Choosing N-representability conditions beyond P, Q and G: 6 electrons in 7 orbitals of BeSi at 1.75 Å

BeSi, with its nuclei 1.75 Å apart along z. We keep 6 electrons in 7 localized ROHF/cc-pVTZ orbitals of the triplet, and freeze the other 12. Filled in the mean field: 1 = sp(Si), 2 = σ(Be–Si). Half filled: 3 = πx(Be–Si), 4 = πy(Be–Si). Empty: 5 = σ*(Be–Si), 6 = πy*(Be–Si), 7 = sp(Be).

H = Σ h_pq E_pq + ½ Σ (pq|rs)(E_pq E_rs − δ_qr E_ps), where E_pq = a_p†a_q + b_p†b_q, and a and b annihilate up and down electrons. Our bounds are for this finite model, defined by these rounded integrals, with h_pq = h_qp, (pq|rs) = (qp|rs) = (rs|pq) and all others zero. Repulsion integrals under 10 were replaced by their mean field. All energies are in millihartree.
h11 = −1876, h22 = −2195, h33 = −1783, h44 = −1783, h55 = −1427, h66 = −1504, h77 = −1412, h12 = −193, h15 = 146, h17 = −90, h25 = 148, h27 = 199, h46 = 103, h57 = −129
(11|11) = 403, (11|22) = 276, (11|33) = 287, (11|44) = 287, (11|55) = 311, (11|66) = 274, (11|77) = 204, (22|22) = 461, (22|33) = 354, (22|44) = 354, (22|55) = 371, (22|66) = 326, (22|77) = 317, (33|33) = 332, (33|44) = 300, (33|55) = 317, (33|66) = 279, (33|77) = 256, (44|44) = 332, (44|55) = 317, (44|66) = 302, (44|77) = 256, (55|55) = 345, (55|66) = 298, (55|77) = 263, (66|66) = 312, (66|77) = 293, (77|77) = 408
(12|12) = 12, (13|13) = 28, (14|14) = 28, (15|15) = 37, (16|16) = 40, (17|17) = 30, (23|23) = 60, (24|24) = 60, (25|25) = 55, (26|26) = 23, (27|27) = 37, (34|34) = 16, (35|35) = 21, (45|45) = 21, (46|46) = 67, (56|56) = 29, (67|67) = 20
(11|12) = 26, (11|15) = 17, (11|17) = 62, (11|25) = −51, (11|27) = −25, (11|46) = −70, (11|57) = 12, (22|12) = 15, (22|15) = −60, (22|25) = −11, (22|27) = −65, (22|46) = 16, (22|57) = −12, (33|12) = 19, (33|15) = −38, (33|17) = 14, (33|25) = −18, (33|27) = −37, (33|46) = −11, (44|12) = 19, (44|15) = −38, (44|17) = 14, (44|25) = −18, (44|27) = −37, (44|46) = −14, (55|12) = 19, (55|15) = −32, (55|17) = 21, (55|25) = −29, (55|27) = −41, (55|46) = −15, (66|15) = −31, (66|27) = −12, (66|46) = 12, (77|12) = −17, (77|15) = −33, (77|17) = −46, (77|25) = 32, (77|27) = 20, (77|46) = 58, (77|57) = −18
(12|17) = 11, (12|25) = −22, (12|46) = −22, (13|23) = 17, (13|35) = −12, (14|16) = −29, (14|24) = 17, (14|26) = −10, (14|45) = −12, (15|17) = 13, (15|46) = −10, (16|24) = −31, (16|56) = −18, (17|25) = −21, (17|27) = −15, (17|46) = −34, (24|26) = 15, (24|56) = 37, (25|27) = 11, (25|46) = 47, (26|45) = 19, (26|56) = 14, (26|67) = 13, (27|46) = 11

How cheaply can we bound the energy E of the lowest triplet to within 1.5? The variational 2-RDM (two-electron reduced density matrix) lower bound, or bootstrap, is a semidefinite program. Its unknowns are the one- and two-body moments (expectation values), and it minimizes ⟨H⟩ under conditions that the true state meets. The moments that it finds, the minimizer, need not be those of any state. They can be taken real, and averaged over spin rotations and the changes of orbitals' signs that leave H unchanged. For an open shell, averaging over rotations makes the program smaller but the bound weaker. We start with the sum rules ⟨N⟩ = 6, ⟨E_pq N⟩ = 6⟨E_pq⟩ and ⟨S²⟩ = 2, and with ⟨O†O⟩ ≥ 0 for every O that removes two electrons (the P condition), adds two (Q) or moves one (G). At each step we try further conditions, going on to larger ones, up to a limit, if none gains much. We shortlist them by their results, and from that list keep the cheapest that meets the target, or else the cheapest that gains at least nine tenths as much as the best.

For orbital 1, say, α1 = a1†a1, β1 = b1†b1, α1′ = 1 − α1, n1 = E11, m1 = 2 − n1, q1 = n1 − 1, S1 is its spin, and z1, s1 and d1 project on zero, single and double occupation. A configuration lists the number of electrons in each orbital. The upper bound comes from a trial state, here the lowest triplet eigenvector, at −7129.56. Its main configurations, with their weights rounded down, are 2211000 88.2%, 1211001 2.4%, 1210011 1.4%, 1111002 1.0%, 0211002 0.86%, 1111101 0.72%. Numbers are computed in floating point unless they are called proved. Proved bounds are rounded outwards. Unproved energies and gains can be off by 1 in their last digit, as we round them so that they add up. Working uses the printed numbers, an expectation value given without working uses the unrounded moments, and a 0 may be a small number rounded.

Step 1. P, Q and G give −7146.52, which leaves a gap of 16.96. We show a few of the moments, rounded, in units of 10⁻³. We mostly pick ones that differ a lot from the trial state's, or that a test below depends on.
moment | meaning | trial state | minimizer
n7 | electrons in sp(Be) | 121 | 184
s3 | πx(Be–Si) singly occupied | 1000 | 960
z2 | σ(Be–Si) empty | 12 | 27
m2n6 | holes in σ(Be–Si) times electrons in πy*(Be–Si) | 20 | 48
S2·S3 | spin correlation of σ(Be–Si) and πx(Be–Si) | 2 | 22
E21 | an electron from sp(Si) to σ(Be–Si) | 67 | 97
E64 | an electron from πy(Be–Si) to πy*(Be–Si) | −56 | −62
Against the trial state, the minimizer changes the terms of H that move no electrons by +39.9. Among the others, it saves most on moving an electron from πy(Be–Si) to πy*(Be–Si) (−10.8), then an electron from σ*(Be–Si) to sp(Be) (−6.9), then an electron from sp(Si) to σ(Be–Si) (−5.8).

To find the numbered tests, we scan thousands of simple inequalities at the minimizer, and pick a few that it breaks, favouring short ones with a large estimated gain. For contrast, we sometimes add one that it meets.

Erdahl's T1 condition is ⟨O†O + OO†⟩ ≥ 0 for any sum O of products of three annihilators. The three-body terms cancel.
(1) This tests the amplitude for moving an electron from sp(Si) to σ(Be–Si) with the T1 operators u = a2a4a6 and v = a1a4a6, writing (u,v) for ⟨u†v + vu†⟩.
(u,u) = ⟨α2α4α6 + α2′α4′α6′⟩ = ⟨¼ m2 + ¼ n6 − ¼ m2q4 − ¼ m2n6 + ¼ q4n6 + ⅓ S2·S4 + ⅓ S2·S6 + ⅓ S4·S6⟩ = ¼(101) + ¼(54) − ¼(22) − ¼(48) + ¼(−33) + ⅓(10) + ⅓(2) + ⅓(−12) = 13
(v,v) = ⟨α1α4α6 + α1′α4′α6′⟩ = ⟨¼ m1 + ¼ n6 − ¼ m1q4 − ¼ m1n6 + ¼ q4n6 + ⅓ S1·S4 + ⅓ S1·S6 + ⅓ S4·S6⟩ = ¼(172) + ¼(54) − ¼(−8) − ¼(79) + ¼(−33) + ⅓(19) + ⅓(−3) + ⅓(−12) ≈ 32
(u,v) = ⟨−a2†a1 + a2†a1α4 + a2†a1α6⟩ = ⟨−⅓ E21 + ⅙ E21q4 + ⅙ E21n6 − ⅙ E41E24 − ⅙ E61E26⟩ = −⅓(97) + ⅙(12) + ⅙(8) − ⅙(−17) − ⅙(−7) = −25
For O = 3u + 2v, (O,O) = 9(13) + 4(32) + 12(−25) = −55, which is impossible. The trial state gives 73.

(2) W = S1·S2 − 3 S2·S3 vanishes unless σ(Be–Si) has an unpaired electron. If only orbital 1 has one too, W ≥ −¾, and if only 3 has, W ≥ −¾. If both have, W is −½ in the quartet and ½ ± ½√13 in the doublets. So, rounding down, W ≥ −(11/8) s2.
⟨(11/8) s2 + S1·S2 − 3 S2·S3⟩ = (11/8)(48) + (−17) − 3(22) = −17, which is impossible. The trial state gives 33.

T2 is like T1, but for products of a creator followed by two annihilators. Braces limit O to some orbitals. Three sets in braces give the orbitals for each of O's three factors. Doublet or quartet limits O to that spin. We can ask that a few orbitals have a positive reduced density matrix, with only the electron numbers and spins that the other orbitals can complete. Its higher moments are new unknowns, shared with any other condition on those orbitals.
A condition's cost is its number of Lagrange multipliers: one for an equation or inequality, and r(r + 1)/2 for each spin block with r rows, which makes 3724 for P, Q and G. Its least eigenvalue is that of its matrix at the current minimizer, in the moments' units, with a row for each distinct product of operators. Its gain is the rise in the bound when we add it and solve again. A density matrix has a row for each allowed state. Higher moments are chosen to make the least eigenvalue as large as possible, even where kept conditions share them.
To search for good orbitals for a type of condition, we estimate the gains of many choices, solve with up to three of the most promising, and list the best. Other candidates may just take the orbitals of a numbered test. In all we solve with 25 conditions, and list 11.
condition | cost | least eigenvalue | gain
(1) with any coefficients | 3 | −4.6 | 0.21
density matrix of {2,3,7} | 104 | −1.5 | 1.10
doublet T2 on {1,2,5,7}†{3}{2,5} | 136 | −17 | 0.79
T2 on {1,2,5,7}†{3}{2,5} | 172 | −17 | 0.79
(2) for every choice of orbitals | 210 | – | 0.19
T1 on {1,2,4,6} | 220 | −8.8 | 0.46
T2 on {1,2,5,7}†{3}{2,5,7} | 378 | −18 | 1.05
density matrices of {1,2,3}, {1,2,5}, {2,3,5} and {2,3,7} | 416 | −2.0 | 2.05
doublet T2 on {1,2,5,7}†{1,2}{4,6} | 528 | −27 | 1.17
T1 on {1,2,4,5,6} | 875 | −13 | 2.52
quartet T2 on {1,2,5,6,7}†{1,4,6,7}{2,4,6,7} | 1275 | −8.8 | 1.98
We keep T1 on {1,2,4,5,6}, and the gap falls to 14.44.

Step 2.
moment | meaning | trial state | minimizer
q3 | excess electrons in πx(Be–Si) | 0 | −45
s3 | πx(Be–Si) singly occupied | 1000 | 934
S1·S4 | spin correlation of sp(Si) and πy(Be–Si) | −2 | 19
S2·S3 | spin correlation of σ(Be–Si) and πx(Be–Si) | 2 | 21
E64 | an electron from πy(Be–Si) to πy*(Be–Si) | −56 | −63

(3) The spin of πx(Be–Si) can couple to σ(Be–Si) only while that holds one electron, and S2·S3 is −¾ in a singlet and ¼ in a triplet. So S2·S3 ≤ ¼ s2.
⟨¼ s2 − S2·S3⟩ = ¼(45) − 21 = −9.75, which is impossible. The trial state gives 8.

(4) While πy(Be–Si) holds one electron, the other orbitals have spin ½ or 3/2, to make 1 in all. Then S4·S = ½(S² + S4² − (S − S4)²) is 1 or −½. So S4·S ≤ s4.
⟨S4·S⟩ = ⟨¾ s4 + S1·S4 + S2·S4 + S3·S4 + S4·S5 + S4·S6 + S4·S7⟩ = ¾(928) + 19 + 5 + 238 + 4 + (−10) + 9 = 961
⟨s4 − S4·S⟩ = 928 − 961 = −33, which is impossible. The trial state gives 1.4.

(5) Let T = S3 + S5 + S6, the spin of πx(Be–Si), σ*(Be–Si) and πy*(Be–Si), and X = s3 − s5 − s6. If just 3 is singly occupied, X = 1 and a spin is left over, so T² ≥ ¾. Otherwise X ≤ 0. So T² ≥ ¾X.
⟨T² − ¾X⟩ = ⟨(3/2) s5 + (3/2) s6 + 2 S3·S5 + 2 S3·S6 + 2 S5·S6⟩ = (3/2)(32) + (3/2)(18) + 2(1) + 2(−5) + 2(−5) = 57, so it holds. The trial state gives 101.

Three-positivity is ⟨O†O⟩ ≥ 0 for every O with terms of degree one and three, with the three-body moments as new unknowns.
We solve with 25 conditions, and list 12. From a long list like this one we also drop some at random, but never the best of all.
condition | cost | least eigenvalue | gain
(4) alone | 1 | – | 0.16
(4) for every choice of orbitals | 7 | – | 0.67
density matrix of {2,3} | 15 | −5.0 | 0.48
(3) for every choice of orbitals | 42 | – | 0.55
quartet T1 | 630 | −2.9 | 0.31
T1 on {1,2,3,5,7} | 875 | −30 | 1.96
three-positivity on {2,3,7} | 1094 | −8.3 | 0.72
doublet T2 on {1,2,4,5,7}†{3}{1,2,4,5,7} | 1275 | −41 | 2.45
T1 on {1,2,4,5,6,7} | 2695 | −32 | 3.73
quartet T2 on {1,2,5,6,7}†{1,4,5,6,7}{2,4,5,6,7} | 2850 | −8.3 | 3.09
doublet T2 on {1,2,4,5,7}†{1,2,4}{3,4,7} | 3655 | −32 | 1.67
T1 on {2,5,7}{1,2,3,6,7}{1,4,5,6,7} | 4066 | −30 | 4.77
We keep T1 on {2,5,7}{1,2,3,6,7}{1,4,5,6,7}, and the gap falls to 9.67.

Step 3. The unit is now 10⁻⁴.
moment | meaning | trial state | minimizer
q3 | excess electrons in πx(Be–Si) | 0 | −434
s3 | πx(Be–Si) singly occupied | 10000 | 9453
z2 | σ(Be–Si) empty | 120 | 225
E21 | an electron from sp(Si) to σ(Be–Si) | 671 | 794
E64 | an electron from πy(Be–Si) to πy*(Be–Si) | −563 | −544

(6) This tests the amplitude for moving an electron from sp(Si) to σ(Be–Si) with the T2 operators u = b2†a1a2, v = b1†a1a2, w = b5†a2a5 and x = b2†a1a5.
(u,u) = ⟨α1α2β2′ + α1′α2′β2⟩ = ⟨½ m2 − z2 + ⅔ S1·S2⟩ = 98
(v,v) = ⟨α1β1′α2 + α1′β1α2′⟩ = ⟨½ m1 − z1 + ⅔ S1·S2⟩ = 348
(w,w) = ⟨α2α5β5′ + α2′α5′β5⟩ = ⟨½ n5 − d5 + ⅔ S2·S5⟩ = 103
(x,x) = ⟨α1β2′α5 + α1′β2α5′⟩ = ⟨½ m1 − ¼ m1m2 − ¼ m1n5 + ¼ m2n5 + ⅓ S1·S2 + ⅓ S1·S5 + ⅓ S2·S5⟩ = 517
(u,v) = ⟨−b2†b1 + b2†b1α1′ + b2†b1α2′⟩ = ⟨−½ E21 + ½ m2E21 + ½ E21m1⟩ = −203
(u,w) = ⟨a5†b2†b5a1⟩ = ⟨⅙ E21n5 + ⅓ E51E25⟩ = −22
(u,x) = ⟨−a5†a2α1′ + a5†a2β2′⟩ = ⟨½ E52m2 − ⅙ E52m1 − ⅙ E51E12⟩ = 46
(v,w) = ⟨a1†b5†b1a5⟩ = ⟨−⅔ S1·S5⟩ = 1
(v,x) = ⟨−a5†b1†b2a2⟩ = ⟨−½ E12E52⟩ = 52
(w,x) = ⟨−a1†b5†b2a2⟩ = ⟨−½ E12E52⟩ = 52
For O = 7u + 4v + 2w − x, (O,O) = 49(98) + 16(348) + 4(103) + 517 + 56(−203) + 28(−22) − 14(46) + 16(1) − 8(52) − 4(52) = −1937, which is impossible. The trial state gives 1711.

(7) The spin of πy*(Be–Si) can't pair fully with πy(Be–Si) and σ*(Be–Si) at once. They have spin j ≤ 1, and its product with a spin ½ is at least −(j + 1)/2. So S6·(S4 + S5) ≥ −s6.
⟨s6 + S4·S6 + S5·S6⟩ = 233 + (−87) + (−57) = 89, so it holds. The trial state gives 312.

(8) While πx(Be–Si) holds one electron, the other orbitals have spin ½ or 3/2, to make 1 in all. Then S3·S = ½(S² + S3² − (S − S3)²) is 1 or −½. So S3·S ≤ s3.
⟨S3·S⟩ = ⟨¾ s3 + S1·S3 + S2·S3 + S3·S4 + S3·S5 + S3·S6 + S3·S7⟩ = ¾(9453) + 17 + 76 + 2324 + 16 + 74 + 9 ≈ 9606
⟨s3 − S3·S⟩ = 9453 − 9606 = −153, which is impossible. The trial state gives 14.5.

T2′ extends T2 by letting each of its two squares add its own single annihilators, on any of the same orbitals, to O.
We solve with 22 conditions, and list 12.
condition | cost | least eigenvalue | gain
(8) alone | 1 | – | 0.13
(7) for every choice of orbitals | 105 | – | 0.00
(6) for every choice of orbitals | 210 | – | 0.12
T1 on {1,2,3,5,7} | 875 | −69 | 0.29
three-positivity on {1,2,5} | 1094 | −24 | 0.36
T1 on {1,2,4,5,6,7} | 2695 | −150 | 1.21
T2′ on {1,2,5,7} | 2928 | −55 | 0.69
all of T1 | 6958 | −154 | 2.12
T2 on {1,2,5,6}†{1,2,4,7}{1,2,5,6,7} | 9346 | −57 | 1.13
T2′ on {1,2,4,5,6} | 10455 | −132 | 1.84
T2′ on {1,2,4,5,6}†{1,2,5,6,7}{1,4,5,6,7} | 19503 | −125 | 4.59
three-positivity on {1,2,4,5,6} | 21330 | −107 | 3.83
We keep T2′ on {1,2,4,5,6}†{1,2,5,6,7}{1,4,5,6,7}, and the gap falls to 5.08.

Step 4.
moment | meaning | trial state | minimizer
q3 | excess electrons in πx(Be–Si) | 0 | −153
s3 | πx(Be–Si) singly occupied | 10000 | 9783
S3·S7 | spin correlation of πx(Be–Si) and sp(Be) | 15 | −77
E64 | an electron from πy(Be–Si) to πy*(Be–Si) | −563 | −543
E75 | an electron from σ*(Be–Si) to sp(Be) | 534 | 639
Against the trial state, the minimizer changes the terms of H that move no electrons by +15.7. Among the others, it saves most on moving an electron from πy(Be–Si) to πy*(Be–Si) (−3.4), then an electron from σ*(Be–Si) to sp(Be) (−3.1), then two electrons from sp(Si) and πy(Be–Si) to πy*(Be–Si) and sp(Be) (−1.5).

We solve with 7 conditions, and list 6.
condition | cost | least eigenvalue | gain
quartet T1 | 630 | 3.8 | 0.00
density matrix of {2,3,4,7} | 878 | −1.1 | 0.21
density matrices of {2,3,4,6} and {2,3,4,7} | 1756 | −1.4 | 0.29
all of T1 | 6958 | −72 | 0.83
three-positivity on {1,2,4,5,6} | 21330 | −34 | 1.05
T2 on {1,2,4,5,6,7}†{1,2,3,4,5,6}{1,2,3,4,6,7} | 47904 | −72 | 1.22
We keep T2 on {1,2,4,5,6,7}†{1,2,3,4,5,6}{1,2,3,4,6,7}, and the gap falls to 3.86.

We stop here, as the conditions have grown too costly.

These four additions cost 72348, and fall short of the target. Leaving out each addition in turn would lose 0.04, 0.08, 0.64 and 1.22. For comparison, P, Q and G would leave 7.55 with all of T1 at a cost of 6958, or 1.18 with all of T2′ at a cost of 74781.

For the member of the multiplet with Sz = S, which S₊ annihilates, instead of the average over rotations, P, Q and G alone would cost 10675 and leave an energy gap of 5.09.

For the conditions that we kept, the Lagrange multipliers write H as a constant plus terms with nonnegative expectation values (a sum-of-squares certificate, too long to print). Rounding them and the trial state, checking in exact arithmetic and rounding the result outwards proves −7133.42 ≤ E ≤ −7129.55.
Evaluating the certificate in the trial state shows where the remaining gap is, rounded so as to add up: 0.14 in P, 0.25 in Q, 0.53 in G, 0.13 in T1 on {1,2,4,5,6}, 0.17 in T1 on {2,5,7}{1,2,3,6,7}{1,4,5,6,7}, 0.68 in T2′ on {1,2,4,5,6}†{1,2,5,6,7}{1,4,5,6,7} and 1.96 in T2 on {1,2,4,5,6,7}†{1,2,3,4,5,6}{1,2,3,4,6,7}.